Cutting a 15-site piece of the square lattice into fragments: lower bounds in the Hubbard model

The sites, with one orbital each, lie on a square grid:

     1   2
 3   4   5
 6   7   8   9  10  11
        12  13  14  15

The 20 nearest-neighbour bonds are 1–2, 3–4–5, 6–7–8–9–10–11, 12–13–14–15, 1–4, 2–5, 3–6, 4–7, 5–8, 8–12, 9–13, 10–14 and 11–15. The Hamiltonian is H = −t Σ hᵢⱼ + U Σ nᵢ↑nᵢ↓, where hᵢⱼ = Σσ (c†ᵢσ cⱼσ + h.c.) hops along a bond. Here t = 1 and U = 2, so energies are in units of t.

We bound E₀, the lowest energy of this finite lattice model with 13 electrons, using interacting pieces of at most six sites.

Bounds are rounded outwards (lower ones down, upper ones up, after a tiny safety margin that can shift even round values), unless marked “about”. Gaps and percentages come from the printed numbers.

From above, the best determinant found gives −13.941 and a matrix-product state of bond dimension 200 gives E₀ ≤ −14.779, with a hopping energy of −18.5. For a lower bound, put xᵢ = nᵢ − 1 and qᵢ = xᵢ²/2. Since Σxᵢ = −2, the on-site terms equal 2Σqᵢ − 2, and any multiple μ(Σxᵢ + 2) can be subtracted. If H is cut into pieces, E₀ is at least the sum of their lowest eigenvalues, each taken over all electron numbers N and spins S (Anderson's bound).

Start with the bonds. Each term is shared equally among those of the 20 pieces that contain it. Here μ = −2.4, which leaves a constant of 2.8. Like pieces share a row.

piece | how many | N, S | energy ≥
−h₁₂ + q₁ + q₂ + 1.2(x₁ + x₂) | 3 | 1, 1/2 | −1.701
−h₁₄ + q₁ + 0.5q₄ + 1.2x₁ + 0.6x₄ | 3 | 2, 0 | −1.721
−h₂₅ + q₂ + (2/3)q₅ + 1.2x₂ + 0.8x₅ | 5 | 2, 0 | −1.653
−h₄₅ + 0.5q₄ + (2/3)q₅ + 0.6x₄ + 0.8x₅ | 5 | 2, 0 | −1.737
−h₉,₁₀ + (2/3)(q₉ + q₁₀) + 0.8(x₉ + x₁₀) | 4 | 2, 0 | −1.695

So E₀ ≥ 2.8 − 3×1.701 − 3×1.721 − 5×1.653 − 5×1.737 − 4×1.695 = −31.196. The pieces' ground states disagree: ⟨q₂⟩ is 0.206 in {2, 5} but 0.250 in {1, 2} (the symmetry-averaged trial state has 0.165). Moving a little of a term to the piece where it contributes the higher energy raises the sum.

The next table tunes the shares, then adds a free-electron piece that spans the whole graph (its minimum is −Σ|one-electron levels|), and then lets overlapping pieces trade terms Sᵢ·Sⱼ, xᵢxⱼ and longer hops that cancel in the sum. Each entry has its own tuned μ.

pieces | how many | sites in each | equal | tuned | free piece | trades | gap/hopping energy | seconds
bonds | 20 | 2 | −31.16 | −30.78 | −18.44 | −18.44 | 20% | 1.8
stars (a site and its neighbours) | 15 | 3–5 | −20.44 | −18.92 | −17.32 | −17.11 | 13% | 4.9
connected triples | 37 | 3 | −24.03 | −23.27 | −17.78 | −17.56 | 15% | 7.0
squares | 6 | 4 | −18.49 | −18.20 | −16.73 | −16.67 | 10% | 1.4
connected sets of four | 64 | 4 | −23.14 | −17.18 | −16.57 | −16.32 | 8.3% | 45
fused squares (joined in pairs where they share a bond) | 4 | 6 | −17.22 | −16.38 | −15.97 | −15.73 | 5.1% | 9.7

For the fused squares, the three steps remove 34%, 17% and 10% of the equal shares' gap. Without the free piece, the tuned bonds and connected triples do worse than simply dropping U, which gives about −19.45.

Here is a whole certificate on the fused squares, with the shares from the column “free piece” rounded. Here μ = −0.65, which leaves a constant of −0.7. Copies are images under the symmetry (1↔3, 2↔6, 5↔7). A piece's slack is its mean in the symmetry-averaged trial state less its bound.

piece | copies | N, S | energy ≥ | slack
−0.8h₁₂ − 0.65h₁₄ − 0.75h₂₅ − 0.55h₄₅ − 0.1(h₄₇ + h₇₈) − 0.25h₅₈ + 2(q₁ + q₂) + q₄ + 1.9q₅ + 0.1q₇ + 0.55q₈ + 0.65(x₁ + x₂) + 0.3x₄ + 0.6x₅ + 0.05x₇ + 0.2x₈ | 2 | 5, 1/2 | −2.126 | 0.252
−0.4(h₈₉ + h₁₃,₁₄) − 0.45h₈,₁₂ − 0.35h₉,₁₀ − 0.6h₉,₁₃ − 0.15h₁₀,₁₄ − 0.75h₁₂,₁₃ + 0.9q₈ + 1.4q₉ + 0.25q₁₀ + 2q₁₂ + 1.55q₁₃ + 0.3q₁₄ + 0.2(x₈ + x₁₄) + 0.25(x₉ + x₁₀) + 0.6x₁₂ + 0.35x₁₃ | 1 | 6, 0 | −2.120 | 0.267
−0.45h₉,₁₀ − 0.15h₉,₁₃ − 0.9h₁₀,₁₁ − 0.75h₁₀,₁₄ − 0.95(h₁₁,₁₅ + h₁₄,₁₅) − 0.4h₁₃,₁₄ + 0.6q₉ + 1.75q₁₀ + 2(q₁₁ + q₁₅) + 0.45q₁₃ + 1.7q₁₄ + 0.35(x₉ + x₁₀) + 0.65(x₁₁ + x₁₅) + 0.25x₁₃ + 0.45x₁₄ | 1 | 6, 0 | −3.254 | 0.114
−0.2(h₁₂ + h₃₆ + h₉,₁₀ + h₁₃,₁₄) − 0.35(h₁₄ + h₃₄ + h₄₅ + h₄₇) − 0.25(h₂₅ + h₆₇ + h₉,₁₃ + h₁₂,₁₃) − 0.65(h₅₈ + h₇₈) − 0.6h₈₉ − 0.55h₈,₁₂ − 0.1(h₁₀,₁₁ + h₁₀,₁₄) − 0.05(h₁₁,₁₅ + h₁₄,₁₅) + 0.05(x₄ + x₈ + x₉ + x₁₀ + x₁₂ + x₁₃) | 1 | free | −5.681 | 0.341

So E₀ ≥ −0.7 − 2×2.126 − 2.120 − 3.254 − 5.681 = −16.007. The slacks of all copies add up to 1.226, which is this certificate's gap up to rounding, and 41% of that lies in the piece on {1, 2, 4, 5, 7, 8} and its image. The best entry in the table of all the cuts gives −15.73 ≤ E₀ ≤ −14.779.